What an optimal T2′ certificate looks like

Example 1: the cyanate ion with its N–C bond stretched to 1.35 Å, in 3-21G

The cyanate ion (CNO⁻, SMILES N#C[O-]), with its N–C bond stretched from 1.17 to 1.35 Å. Its nuclei are fixed at these points, in Å:
N 0 0 −1.362
C 0 0 −0.012
O 0 0 1.201
We keep 16 electrons in 24 localized RHF/3-21G orbitals, and freeze 6 core electrons. Filled in Hartree–Fock: 1 = s(N), 2 = σ(N–C), 3 = πx(N–C), 4 = πy(N–C), 5 = σ(C–O), 6 = sp(O), 7 = px(O), 8 = py(O). Empty: 9 = σ*(N–C), 10 = πx*(N–C–O), 11 = πy*(N–C–O), 12 = σ*(C–O). Outer (empty, and beyond the valence shells): 13–16 = s, px, py, pz on N; 17–20 = s, px, py, pz on C; 21–24 = s, px, py, pz on O.

H is the Hamiltonian in these orbitals, defined by its integrals rounded to doubles, and E₀ is its lowest singlet energy, in this finite basis and not the continuum. Energies are in millihartree, measured from the Hartree–Fock energy, rounded to −166.18509 hartree. Hartree–Fock means the solution that our iterations reach, which need not be the lowest. Bounds are proved, rounding errors included, and other numbers are only computed. The bounds are rounded outwards, and the windows between them come from the printed numbers. A solve can stop short of its optimum, usually by under 0.1 millihartree, so two solves of the same program can differ slightly.

A lower bound L comes from a semidefinite program that writes H − L as a sum of squares, plus terms that vanish at this electron number and spin. The P, Q and G conditions supply the squares O†O in which O is a sum of terms a_p a_q (P), of terms a†_p a†_q (Q), or of terms a†_p a_q and a constant (G). The T2′ condition supplies (C + u)†(C + u) + (C + v)(C + v)†, whose three-body parts cancel. Here C is a sum of cubic terms a†_p a_q a_r, and u and v are sums of single annihilators. We use the doublet part of T2′, in which C has spin ½ and is a sum of terms E_pq a_r, where E_pq = a†_p↑ a_q↑ + a†_p↓ a_q↓. The dual program minimizes the energy over one- and two-electron density matrices that give the vanishing terms a zero mean and no allowed square a negative one. No real state need have these relaxed density matrices. A square's mean is a quadratic form in its coefficients, so each condition says that this form's matrix has no negative eigenvalue. To write it, we normal-order the terms with respect to Hartree–Fock, and count distinct products of spin-orbital operators as orthonormal.

An upper bound comes from a trial state, for which we try two or more choices of orbitals and starting point, suggested by a rough solve with T2′, and keep the most promising. Apart from the bound, we compute the state's second-order perturbation correction, from a random sample of its terms if there are too many to sum. After the rough solve, each solve starts near the trial state's density matrices or from an earlier solution, so a relaxed value that hardly affects the lower bound can stay too close to the trial state's.

A selected-CI trial state of about 1 million determinants in localized orbitals gives E₀ ≤ −353.4, and second-order perturbation theory would lower its energy by 2.0. P, Q and G give E₀ ≥ −437.2, so the window between the bounds is 83.8 wide. Adding T2′ gives E₀ ≥ −358.9, a window of 5.5.

Where the energy is. The pair energy of two occupied orbitals is the mean of the terms of H that move an electron from each into the empty orbitals.
pair (a selection) | in the trial state | relaxed, with P, Q and G | relaxed, with T2′ too
2,2: σ(N–C), σ(N–C) | −12.9 | −18.2 | −13.2
2,3: σ(N–C), πx(N–C) | −22.8 | −27.2 | −23.1
3,4: πx(N–C), πy(N–C) | −32.1 | −37.1 | −32.5
4,4: πy(N–C), πy(N–C) | −19.3 | −23.0 | −19.6
5,5: σ(C–O), σ(C–O) | −12.5 | −17.7 | −12.8
5,7: σ(C–O), px(O) | −18.3 | −22.0 | −18.6
6,7: sp(O), px(O) | −13.6 | −17.3 | −14.0
7,8: px(O), py(O) | −24.0 | −28.0 | −24.4
8,8: py(O), py(O) | −13.0 | −16.6 | −13.2

Where the slack is. The certificate isn't unique, since a conserved quantity such as N̂ times an annihilator can be moved between C and u and v. We move all of those out of C, which makes its coefficients traceless. A block's weight is the sum of its squared coefficients, its rank counts its orthogonal squares that weigh over 1 millihartree, and its slack is the mean of its squares in the trial state. The slacks add up to the window, apart from rounding. A spin multiplet of squares counts once in the rank, and in full in the weight. With T2′, the ranks can depend on how many squares our solver starts with, and need not be what the optimum requires. With P, Q and G alone:
block | rank | weight | slack
singlet P | 117 | 14000 | 7.06
triplet P | 87 | 32000 | 8.44
singlet Q | 25 | 2800 | 6.60
triplet Q | 9 | 1300 | 3.81
singlet G | 129 | 36000 | 42.73
triplet G | 76 | 14000 | 15.11
With T2′:
block | rank | weight | slack
singlet P | 41 | 2400 | 0.04
triplet P | 26 | 1200 | 0.01
singlet Q | 9 | 530 | 0.08
triplet Q | 0 | under 1 | 0.00
singlet G | 18 | 3200 | 0.79
triplet G | 6 | 100 | 0.00
T2′ | 25 | 48000 | 4.52

Dressed annihilators. The Hartree–Fock state is annihilated by a_s if s is empty and by a†_s if s is filled. So call a_s the leading term of s, in u if s is empty and in v if it is filled. Let Z be the Gram matrix of the T2′ squares' coefficients, shared equally between the two spins, and let W be its block on the leading terms. Column s of Z W⁻¹ defines a square τ_s with the coefficient 1 on the leading term of s and 0 on the other leading terms. With no repulsion, W could be f − μ on the empty orbitals and μ − f on the filled ones, for the Fock matrix f and a Fermi level μ. The table compares them, for the valence orbitals and one outer orbital of each type. It then gives, in thousandths, the trial state's mean of the leading term's square alone (n_s or 1 − n_s, for one spin), its mean of τ_s, and the mean of τ_s at the relaxed density matrices of P, Q and G, where a negative value is a violation. We start the solver with each W_ss near |f_ss − μ|. We stop it once the bound has settled, so a W_ss that hardly affects the bound can still be well off its optimal value.
orbital (a selection) | f_ss | W_ss | leading term alone | τ_s | τ_s, relaxed
1 s(N) | −414 | 371 | 10.3 | 0.49 | −7.9
2 σ(N–C) | −685 | 648 | 17.6 | 0.33 | −9.4
3 πx(N–C) | −140 | 198 | 39.2 | 0.85 | −7.7
4 πy(N–C) | −140 | 198 | 39.2 | 0.85 | −7.7
5 σ(C–O) | −966 | 895 | 11.8 | 0.21 | −6.3
6 sp(O) | −600 | 557 | 7.7 | 0.27 | −5.0
7 px(O) | −270 | 277 | 21.4 | 0.70 | −7.4
8 py(O) | −270 | 277 | 21.4 | 0.70 | −7.4
9 σ*(N–C) | 1031 | 502 | 17.9 | 0.40 | −6.1
10 πx*(N–C–O) | 543 | 102 | 51.3 | 1.05 | −19.7
11 πy*(N–C–O) | 543 | 102 | 51.3 | 1.05 | −19.7
12 σ*(C–O) | 1137 | 596 | 13.9 | 0.33 | −5.1
13 outer s(N) | 2929 | 2304 | 2.5 | 0.04 | −0.3
14 outer px(N) | 1744 | 1164 | 3.2 | 0.06 | −1.2
17 outer s(C) | 1459 | 963 | 2.0 | 0.10 | −0.7
18 outer px(C) | 1197 | 713 | 2.5 | 0.09 | −0.7
21 outer s(O) | 3802 | 3149 | 2.2 | 0.03 | −0.3
22 outer px(O) | 2128 | 1541 | 4.3 | 0.06 | −1.0

Off the diagonal:
orbitals (a selection) | f_st | W_st
5,6 (occupied) | −314 | 273
1,2 (occupied) | −251 | 203
4,8 (occupied) | −104 | 87
2,5 (occupied) | −62 | 63
20,21 (empty) | −482 | −461
21,24 (empty) | −393 | −392
13,16 (empty) | 349 | 357
13,20 (empty) | 344 | 329

Double excitations. If the state has the amplitude t on the excitation i↑ j↓ → a↑ b↓, then to first order τ_a needs the term −t E_bj a_i and τ_i the term t E_jb a_a, in order to vanish on it. First-order perturbation theory with the diagonal of f gives t = −(ai|bj)/Δ, where Δ = f_aa + f_bb − f_ii − f_jj. The trial state's counterpart is ⟨a†_a↑ a†_b↓ a_j↓ a_i↑⟩.
i,j → a,b (a selection) | (ai|bj) | Δ | first-order t | trial state | coefficient in τ_a | in τ_i
1,1 → 9,9: s(N), s(N) → σ*(N–C), σ*(N–C) | 53 | 2890 | −0.018 | −0.021 | 0.028 | −0.033
1,1 → 11,11: s(N), s(N) → πy*(N–C–O), πy*(N–C–O) | 45 | 1914 | −0.024 | −0.025 | 0.032 | −0.043
1,1 → 13,13: s(N), s(N) → outer s(N), outer s(N) | 100 | 6686 | −0.015 | −0.019 | 0.019 | −0.010
1,1 → 16,16: s(N), s(N) → outer pz(N), outer pz(N) | 66 | 4446 | −0.015 | −0.021 | 0.022 | −0.015
2,2 → 9,9: σ(N–C), σ(N–C) → σ*(N–C), σ*(N–C) | 164 | 3432 | −0.048 | −0.056 | 0.050 | −0.056
2,3 → 9,10: σ(N–C), πx(N–C) → σ*(N–C), πx*(N–C–O) | 114 | 2399 | −0.048 | −0.051 | 0.045 | −0.058
3,2 → 9,10: πx(N–C), σ(N–C) → σ*(N–C), πx*(N–C–O) | 26 | 2399 | −0.011 | −0.023 | 0.015 | −0.025
3,3 → 14,14: πx(N–C), πx(N–C) → outer px(N), outer px(N) | 83 | 3768 | −0.022 | −0.020 | 0.027 | −0.016
3,4 → 10,11: πx(N–C), πy(N–C) → πx*(N–C–O), πy*(N–C–O) | 107 | 1366 | −0.078 | −0.075 | 0.083 | −0.097
3,8 → 10,11: πx(N–C), py(O) → πx*(N–C–O), πy*(N–C–O) | −12 | 1496 | 0.008 | 0.019 | −0.023 | 0.022
4,3 → 10,11: πy(N–C), πx(N–C) → πx*(N–C–O), πy*(N–C–O) | 12 | 1366 | −0.009 | −0.027 | 0.020 | −0.027
4,4 → 9,9: πy(N–C), πy(N–C) → σ*(N–C), σ*(N–C) | 30 | 2342 | −0.013 | −0.019 | 0.023 | −0.020
4,4 → 11,11: πy(N–C), πy(N–C) → πy*(N–C–O), πy*(N–C–O) | 132 | 1366 | −0.097 | −0.112 | 0.110 | −0.134
4,8 → 11,11: πy(N–C), py(O) → πy*(N–C–O), πy*(N–C–O) | −10 | 1496 | 0.007 | 0.023 | −0.027 | 0.024
5,5 → 12,12: σ(C–O), σ(C–O) → σ*(C–O), σ*(C–O) | 180 | 4206 | −0.043 | −0.049 | 0.044 | −0.051
5,8 → 12,23: σ(C–O), py(O) → σ*(C–O), outer py(O) | 86 | 4501 | −0.019 | −0.017 | 0.017 | −0.017
6,6 → 21,21: sp(O), sp(O) → outer s(O), outer s(O) | 107 | 8804 | −0.012 | −0.015 | 0.015 | −0.010
6,6 → 21,24: sp(O), sp(O) → outer s(O), outer pz(O) | 82 | 7201 | −0.011 | −0.016 | 0.016 | −0.009
6,6 → 24,24: sp(O), sp(O) → outer pz(O), outer pz(O) | 90 | 5598 | −0.016 | −0.022 | 0.022 | −0.017
7,5 → 10,12: px(O), σ(C–O) → πx*(N–C–O), σ*(C–O) | −94 | 2916 | 0.032 | 0.034 | −0.033 | 0.041
7,7 → 10,10: px(O), px(O) → πx*(N–C–O), πx*(N–C–O) | 89 | 1626 | −0.055 | −0.058 | 0.056 | −0.079
7,7 → 10,22: px(O), px(O) → πx*(N–C–O), outer px(O) | −61 | 3211 | 0.019 | 0.018 | −0.016 | 0.015
7,7 → 22,22: px(O), px(O) → outer px(O), outer px(O) | 137 | 4796 | −0.029 | −0.029 | 0.032 | −0.015
7,8 → 10,11: px(O), py(O) → πx*(N–C–O), πy*(N–C–O) | 74 | 1626 | −0.046 | −0.045 | 0.048 | −0.062

Other terms. These are the largest coefficients of E_pq a_r in some of the τ_s. Before each we give the integral (sr|pq), to which its product with a†_s contributes.

τ_4, led by πy(N–C):
p,q,r | (sr|pq) | coefficient
1,1,11: s(N), s(N), πy*(N–C–O) | 167 | −0.21
15,15,11: outer py(N), outer py(N), πy*(N–C–O) | 151 | −0.19
15,11,15: outer py(N), πy*(N–C–O), outer py(N) | 68 | −0.16
13,13,11: outer s(N), outer s(N), πy*(N–C–O) | 137 | −0.16
14,14,11: outer px(N), outer px(N), πy*(N–C–O) | 129 | −0.16
1,11,1: s(N), πy*(N–C–O), s(N) | 54 | −0.16
16,16,11: outer pz(N), outer pz(N), πy*(N–C–O) | 120 | −0.15
19,19,11: outer py(C), outer py(C), πy*(N–C–O) | −90 | 0.14

τ_5, led by σ(C–O):
p,q,r | (sr|pq) | coefficient
23,23,12: outer py(O), outer py(O), σ*(C–O) | −164 | 0.07
22,22,12: outer px(O), outer px(O), σ*(C–O) | −164 | 0.07
24,24,12: outer pz(O), outer pz(O), σ*(C–O) | −150 | 0.07
6,6,12: sp(O), sp(O), σ*(C–O) | −153 | 0.07
5,5,5: σ(C–O), σ(C–O), σ(C–O) | 862 | −0.06
21,21,12: outer s(O), outer s(O), σ*(C–O) | −146 | 0.05
5,12,12: σ(C–O), σ*(C–O), σ*(C–O) | 180 | −0.05
8,8,12: py(O), py(O), σ*(C–O) | −130 | 0.05

τ_7, led by px(O):
p,q,r | (sr|pq) | coefficient
22,22,7: outer px(O), outer px(O), px(O) | 682 | −0.17
6,6,10: sp(O), sp(O), πx*(N–C–O) | 170 | −0.16
21,21,7: outer s(O), outer s(O), px(O) | 661 | −0.14
6,6,7: sp(O), sp(O), px(O) | 671 | −0.13
24,24,7: outer pz(O), outer pz(O), px(O) | 593 | −0.13
22,22,10: outer px(O), outer px(O), πx*(N–C–O) | 158 | −0.12
23,23,10: outer py(O), outer py(O), πx*(N–C–O) | 137 | −0.12
24,24,10: outer pz(O), outer pz(O), πx*(N–C–O) | 129 | −0.12

τ_11, led by πy*(N–C–O):
p,q,r | (sr|pq) | coefficient
1,1,4: s(N), s(N), πy(N–C) | 167 | 0.22
6,6,8: sp(O), sp(O), py(O) | 170 | 0.19
1,4,1: s(N), πy(N–C), s(N) | 54 | 0.18
13,13,4: outer s(N), outer s(N), πy(N–C) | 137 | 0.17
8,8,8: py(O), py(O), py(O) | 136 | 0.16
15,15,4: outer py(N), outer py(N), πy(N–C) | 151 | 0.16
23,23,8: outer py(O), outer py(O), py(O) | 158 | 0.15
24,24,8: outer pz(O), outer pz(O), py(O) | 129 | 0.15

How the squares rebuild H. The term a†_s↑ a†_p↓ a_q↓ a_r↑ has the coefficient (sr|pq) in H. The T2′ squares supply it through products of a cubic term with a single operator from u or v, which can carry any of the four indices, and through products of two cubic terms. Up to rounding, the parts in each row add up to the integral.
integral (a selection) | value | single s | single r | single p | single q | two cubic terms | P | Q and G
(2,9|2,9) | 164 | 35 | 27 | 35 | 27 | 8 | 1 | 30
(5,7|5,7) | 71 | 13 | 8 | 13 | 8 | 7 | 0 | 21
(5,8|21,23) | 59 | 17 | 16 | 4 | 11 | 11 | 0 | 0
(5,12|5,12) | 180 | 44 | 30 | 44 | 30 | 4 | 1 | 28
(5,12|21,12) | −80 | −32 | 1 | −21 | 9 | −7 | 0 | −30
(5,12|24,12) | 86 | 32 | −2 | 22 | 1 | 3 | 0 | 30
(6,8|6,8) | 97 | 26 | 6 | 26 | 6 | −1 | 0 | 34
(6,8|21,23) | 86 | 36 | 20 | 3 | 19 | 8 | 0 | 0
(13,14|13,14) | 88 | 0 | 10 | 0 | 10 | 23 | 46 | 0
(21,23|21,23) | 93 | −1 | 18 | −1 | 18 | 16 | 44 | 0

Example 2: the cyanate ion with its N–C bond stretched to 1.85 Å, in cc-pVDZ

The definitions and methods carry over from above, with every symbol now referring to this example.

The cyanate ion (CNO⁻, SMILES N#C[O-]), with its N–C bond stretched from 1.17 to 1.85 Å. Its nuclei are fixed at these points, in Å:
N 0 0 −1.695
C 0 0 0.155
O 0 0 1.368
We keep 16 electrons in 39 localized RHF/cc-pVDZ orbitals, and freeze 6 core electrons. Filled in Hartree–Fock: 1 = s(N), 2 = px(N), 3 = py(N), 4 = σ(N–C), 5 = σ(C–O), 6 = πx(C–O), 7 = πy(C–O), 8 = sp(O). Empty: 9 = σ*(N–C), 10 = σ*(C–O), 11 = πx*(C–O), 12 = πy*(C–O). Outer (empty, and beyond the valence shells): 13–21 = s, px, py, pz, dxy, dyz, dz², dxz, dx²−y² on N; 22–30 = s, px, py, pz, dxy, dyz, dz², dxz, dx²−y² on C; 31–39 = s, px, py, pz, dxy, dyz, dz², dxz, dx²−y² on O.

Energies are in millihartree, measured from the Hartree–Fock energy, rounded to −166.96761 hartree.

A selected-CI trial state of about 1 million determinants in localized orbitals gives E₀ ≤ −514.0, and second-order perturbation theory would lower its energy by 16.7. P, Q and G give E₀ ≥ −700.8, so the window between the bounds is 186.8 wide. Adding T2′ gives E₀ ≥ −544.1, a window of 30.1.

Where the energy is.
pair (a selection) | in the trial state | relaxed, with P, Q and G | relaxed, with T2′ too
2,3: px(N), py(N) | −32.9 | −35.7 | −33.1
3,4: py(N), σ(N–C) | −23.2 | −30.0 | −25.0
4,4: σ(N–C), σ(N–C) | −20.5 | −30.5 | −21.2
5,5: σ(C–O), σ(C–O) | −15.7 | −27.1 | −16.8
5,7: σ(C–O), πy(C–O) | −24.4 | −33.0 | −26.1
6,6: πx(C–O), πx(C–O) | −20.0 | −27.0 | −20.8
6,7: πx(C–O), πy(C–O) | −34.9 | −43.6 | −36.6
7,8: πy(C–O), sp(O) | −21.3 | −27.9 | −23.2
8,8: sp(O), sp(O) | −16.9 | −28.2 | −18.1

Where the slack is. With P, Q and G alone:
block | rank | weight | slack
singlet P | 479 | 49000 | 31.03
triplet P | 371 | 100000 | 18.90
singlet Q | 25 | 1800 | 9.05
triplet Q | 5 | 330 | 2.41
singlet G | 236 | 71000 | 93.73
triplet G | 143 | 31000 | 31.54
With T2′:
block | rank | weight | slack
singlet P | 156 | 9600 | 0.60
triplet P | 71 | 3800 | 0.03
singlet Q | 4 | 270 | 0.36
triplet Q | 0 | under 1 | 0.00
singlet G | 40 | 8200 | 4.38
triplet G | 2 | 17 | 0.00
T2′ | 52 | 100000 | 24.61

Dressed annihilators.
orbital (a selection) | f_ss | W_ss | leading term alone | τ_s | τ_s, relaxed
1 s(N) | −569 | 411 | 17.8 | 1.43 | −14.5
2 px(N) | −62 | 47 | 74.4 | 11.90 | 3.0
3 py(N) | −62 | 47 | 74.4 | 11.86 | 3.0
4 σ(N–C) | −407 | 317 | 60.6 | 3.10 | −35.7
5 σ(C–O) | −1049 | 831 | 15.1 | 1.07 | −11.6
6 πx(C–O) | −372 | 265 | 26.4 | 2.22 | −16.0
7 πy(C–O) | −372 | 265 | 26.4 | 2.23 | −16.0
8 sp(O) | −688 | 512 | 12.4 | 1.21 | −9.2
9 σ*(N–C) | 563 | 86 | 64.1 | 8.03 | −1.5
10 σ*(C–O) | 1056 | 596 | 12.6 | 1.21 | −5.1
11 πx*(C–O) | 418 | 60 | 80.3 | 9.65 | −42.3
12 πy*(C–O) | 418 | 60 | 80.3 | 9.69 | −42.3
13 outer s(N) | 1757 | 1208 | 4.0 | 0.24 | −0.5
14 outer px(N) | 1347 | 815 | 6.2 | 0.38 | −1.8
17 outer dxy(N) | 2430 | 1885 | 2.1 | 0.12 | −1.7
22 outer s(C) | 1043 | 636 | 2.5 | 0.45 | −0.2
23 outer px(C) | 909 | 516 | 3.0 | 0.61 | −1.6
26 outer dxy(C) | 1611 | 1170 | 1.5 | 0.18 | −1.5
31 outer s(O) | 2487 | 1974 | 2.7 | 0.17 | −0.4
32 outer px(O) | 1471 | 1015 | 4.8 | 0.33 | −0.7
35 outer dxy(O) | 3135 | 2623 | 1.7 | 0.12 | −1.1

Off the diagonal:
orbitals (a selection) | f_st | W_st
5,8 (occupied) | −293 | 253
1,4 (occupied) | −152 | 110
4,5 (occupied) | −143 | 119
2,6 (occupied) | −43 | 37
29,38 (empty) | 554 | 510
31,37 (empty) | 473 | 440
19,28 (empty) | −452 | −412
34,37 (empty) | −408 | −375

Double excitations.
i,j → a,b (a selection) | (ai|bj) | Δ | first-order t | trial state | coefficient in τ_a | in τ_i
1,1 → 9,9: s(N), s(N) → σ*(N–C), σ*(N–C) | 119 | 2264 | −0.053 | −0.057 | 0.055 | −0.093
2,2 → 9,9: px(N), px(N) → σ*(N–C), σ*(N–C) | 29 | 1250 | −0.023 | −0.044 | 0.071 | −0.061
2,2 → 11,14: px(N), px(N) → πx*(C–O), outer px(N) | 47 | 1889 | −0.025 | −0.025 | 0.018 | −0.017
2,3 → 11,12: px(N), py(N) → πx*(C–O), πy*(C–O) | 58 | 960 | −0.060 | −0.064 | 0.096 | −0.085
3,3 → 12,12: py(N), py(N) → πy*(C–O), πy*(C–O) | 69 | 960 | −0.072 | −0.094 | 0.104 | −0.089
3,3 → 15,15: py(N), py(N) → outer py(N), outer py(N) | 111 | 2818 | −0.039 | −0.033 | 0.049 | −0.017
3,4 → 9,12: py(N), σ(N–C) → σ*(N–C), πy*(C–O) | −8 | 1450 | 0.006 | 0.033 | −0.020 | 0.038
4,3 → 9,12: σ(N–C), py(N) → σ*(N–C), πy*(C–O) | −59 | 1450 | 0.041 | 0.086 | −0.058 | 0.071
4,4 → 9,9: σ(N–C), σ(N–C) → σ*(N–C), σ*(N–C) | 80 | 1940 | −0.041 | −0.055 | 0.067 | −0.051
4,4 → 12,12: σ(N–C), σ(N–C) → πy*(C–O), πy*(C–O) | 66 | 1650 | −0.040 | −0.039 | 0.077 | −0.060
5,5 → 10,10: σ(C–O), σ(C–O) → σ*(C–O), σ*(C–O) | 169 | 4210 | −0.040 | −0.044 | 0.044 | −0.044
5,6 → 10,11: σ(C–O), πx(C–O) → σ*(C–O), πx*(C–O) | 104 | 2895 | −0.036 | −0.033 | 0.036 | −0.037
6,6 → 11,11: πx(C–O), πx(C–O) → πx*(C–O), πx*(C–O) | 109 | 1580 | −0.069 | −0.065 | 0.050 | −0.092
6,7 → 11,12: πx(C–O), πy(C–O) → πx*(C–O), πy*(C–O) | 88 | 1580 | −0.056 | −0.046 | 0.045 | −0.070
7,7 → 33,33: πy(C–O), πy(C–O) → outer py(O), outer py(O) | 108 | 3686 | −0.029 | −0.028 | 0.032 | −0.019

Other terms.

τ_4, led by σ(N–C):
p,q,r | (sr|pq) | coefficient
19,19,9: outer dz²(N), outer dz²(N), σ*(N–C) | 107 | −0.12
9,9,9: σ*(N–C), σ*(N–C), σ*(N–C) | 96 | −0.12
20,20,9: outer dxz(N), outer dxz(N), σ*(N–C) | 105 | −0.11
13,13,9: outer s(N), outer s(N), σ*(N–C) | 77 | −0.11
18,18,9: outer dyz(N), outer dyz(N), σ*(N–C) | 105 | −0.11
15,15,9: outer py(N), outer py(N), σ*(N–C) | 83 | −0.11
14,14,9: outer px(N), outer px(N), σ*(N–C) | 83 | −0.11
16,16,9: outer pz(N), outer pz(N), σ*(N–C) | 78 | −0.10

τ_9, led by σ*(N–C):
p,q,r | (sr|pq) | coefficient
1,1,9: s(N), s(N), σ*(N–C) | 648 | 0.24
16,9,9: outer pz(N), σ*(N–C), σ*(N–C) | −167 | −0.22
19,19,9: outer dz²(N), outer dz²(N), σ*(N–C) | 664 | 0.19
9,4,22: σ*(N–C), σ(N–C), outer s(C) | −33 | 0.19
9,1,16: σ*(N–C), s(N), outer pz(N) | −9 | −0.18
14,14,22: outer px(N), outer px(N), outer s(C) | −24 | 0.17
15,15,22: outer py(N), outer py(N), outer s(C) | −24 | 0.17
9,1,13: σ*(N–C), s(N), outer s(N) | −33 | 0.17

τ_10, led by σ*(C–O):
p,q,r | (sr|pq) | coefficient
8,8,8: sp(O), sp(O), sp(O) | 54 | 0.07
4,4,4: σ(N–C), σ(N–C), σ(N–C) | −66 | −0.06
10,5,37: σ*(C–O), σ(C–O), outer dz²(O) | −14 | 0.05
14,14,22: outer px(N), outer px(N), outer s(C) | −5 | −0.05
15,15,22: outer py(N), outer py(N), outer s(C) | −5 | −0.05
9,4,22: σ*(N–C), σ(N–C), outer s(C) | 2 | −0.05
1,1,22: s(N), s(N), outer s(C) | −6 | −0.05
17,17,22: outer dxy(N), outer dxy(N), outer s(C) | −6 | −0.05

How the squares rebuild H.
integral (a selection) | value | single s | single r | single p | single q | two cubic terms | P | Q and G
(1,3|1,3) | 110 | 29 | 2 | 29 | 2 | 1 | 2 | 44
(1,3|9,18) | 85 | 19 | 3 | 1 | 49 | 2 | 1 | 11
(1,3|13,15) | 91 | 37 | 8 | 5 | 11 | 14 | 4 | 11
(1,3|21,3) | −83 | −4 | −1 | −41 | 2 | −7 | 0 | −32
(1,9|1,9) | 119 | 35 | 5 | 35 | 5 | 4 | 6 | 28
(1,9|19,9) | 103 | 26 | 5 | −8 | 1 | 24 | −2 | 56
(1,13|9,16) | 86 | 10 | 28 | 0 | 25 | 4 | 3 | 16
(5,10|5,10) | 169 | 35 | 31 | 35 | 31 | 6 | 3 | 28
(6,8|6,8) | 78 | 4 | 21 | 4 | 21 | −2 | 1 | 28
(9,16|9,16) | 109 | 1 | 36 | 1 | 36 | 4 | 17 | 13
(9,19|9,19) | 118 | 1 | 27 | 1 | 27 | 2 | 51 | 9